A Delsarte–Yudin test of a cyclic code of length 8 and dimension 6 over GF(2) as a ground state of exp(−2r²) on S⁷

N = 64 classical particles lie on the unit sphere in ℝ⁸, and r is the chord between two. The energy E sums exp(−2r²) over all 2016 pairs, and E₀ is its minimum. The candidate is the sequences of length 8 over GF(2) that obey the linear recurrence with characteristic polynomial z⁶ + z⁴ + z² + 1, with each symbol replaced by ±1 and the whole vector normalized.

Bounds are rounded outwards (lower ones down, upper ones up). Unlike other decimals, differences from a bound (also as percentages) use its printed value, and shares of the slack are rounded so that they add up.

Words that differ in w places have the inner product 1 − (1/4)w. The code is linear, and listing it gives each word's partners as 12 at w = 2, 38 at w = 4, 12 at w = 6, 1 at w = 8.

With t = x·y = 1 − r²/2, a pair has f(t) = exp(4t − 4). The zonal polynomials of S⁷ are P₁ = t, P₂ = (8t² − 1)/7, P₃ = (10t³ − 3t)/7, P₄ = (40t⁴ − 20t² + 1)/21, P₅ = (56t⁵ − 40t³ + 5t)/21, … Decimals are calculated from unrounded values, and then rounded.
t | partners n | f | P₂ | P₃ | P₄ | P₅
−1 | 1 | 0.000335463 | 1 | −1 | 1 | −1
−1/2 | 12 | 0.00247875 | 1/7 | 1/28 | −1/14 | 1/28
0 | 38 | 0.0183156 | −1/7 | 0 | 1/21 | 0
1/2 | 12 | 0.135335 | 1/7 | −1/28 | −1/14 | −1/28
So E/N = ½ Σ n f = 1.17505. The candidate's structure factors S_k = 1 + Σ n P_k are S₁ = 0, S₂ = 0, S₃ = 0, S₄ = 44/21, S₅ = 0, so it's a 3-design. Any configuration's S_k are sums of squares, and for h = Σ c_k P_k,
2E/N = 64c₀ − h(1) + Σ n (f − h) + Σ_(k≥1) c_k S_k.
A bound needs h ≤ f and c₁, c₂, … ≥ 0.

Interpolating f at its own −1, −1/2, −1/2, 0, 0, 1/2, 1/2 gives Newton coefficients 0.000335463, 0.00428658, 0.0112569, 0.0322607, 0.0470594, 0.0746643, 0.0760029, and h = 0.0455513 + 0.154209 P₁ + 0.237843 P₂ + 0.22818 P₃ + 0.150487 P₄ + 0.0707508 P₅ + 0.0195945 P₆. It proves E₀/N ≥ 1.004, and misses the candidate by (c₄S₄ + c₆S₆)/2 ≈ 0.171.

In an ideal 4-design, the 63 partners would have Σt = −1, Σt² = 7, Σt³ = −1, Σt⁴ = 7/5. Radau quadrature puts them at −1 and the roots of 30t² + t − 3, with weights 0.77, 29.84, 32.39. The divided differences of f at −1, −1/3, −1/3, 3/10, 3/10 are
order 0: 0.000335463, 0.00482795, 0.00482795, 0.0608101, 0.0608101
order 1: 0.00673873, 0.0193118, 0.0883928, 0.24324
order 2: 0.0188596, 0.109075, 0.244496
order 3: 0.0693967, 0.213822
order 4: 0.111097
Newton's products expand as
t + 1 = 1 + P₁
(t + 1)(t + 1/3) = 11/24 + (4/3) P₁ + (7/8) P₂
(t + 1)(t + 1/3)² = 23/72 + (97/90) P₁ + (35/24) P₂ + (7/10) P₃
(t + 1)(t + 1/3)²(t − 3/10) = 7/180 + (259/900) P₁ + (49/72) P₂ + (287/300) P₃ + (21/40) P₄
So h = 0.042207 + 0.13865 P₁ + 0.193313 P₂ + 0.15486 P₃ + 0.0583257 P₄. The slack f − h = (t + 1)(t + 1/3)²(t − 3/10)² f⁽⁵⁾(ξ)/120 is nonnegative, like every derivative of f. Hence E₀/N ≥ (64c₀ − h(1))/2 ≈ (64 × 0.042207 − 0.587356)/2, and
1.056 ≤ E₀/N ≤ 1.176.

These bounds differ by 0.120, which is 45% of the 0.269 saved over random positions. Of the slack, 3.1% comes from t = −1/2, 15.3% from t = 0, 29.9% from t = 1/2 and 51.7% from S₄. The candidate is not a ground state: numerical descent reaches a verified E/N ≤ 1.068, which is below the candidate's E/N by 0.107, or 89% of the gap. So 1.056 ≤ E₀/N ≤ 1.068.

Lower degrees give 0.54 (degree 1, contacts at −0.016), 0.76 (degree 2, contacts at −1, 0.097) and 1.03 (degree 3, contacts at −0.4, 0.273).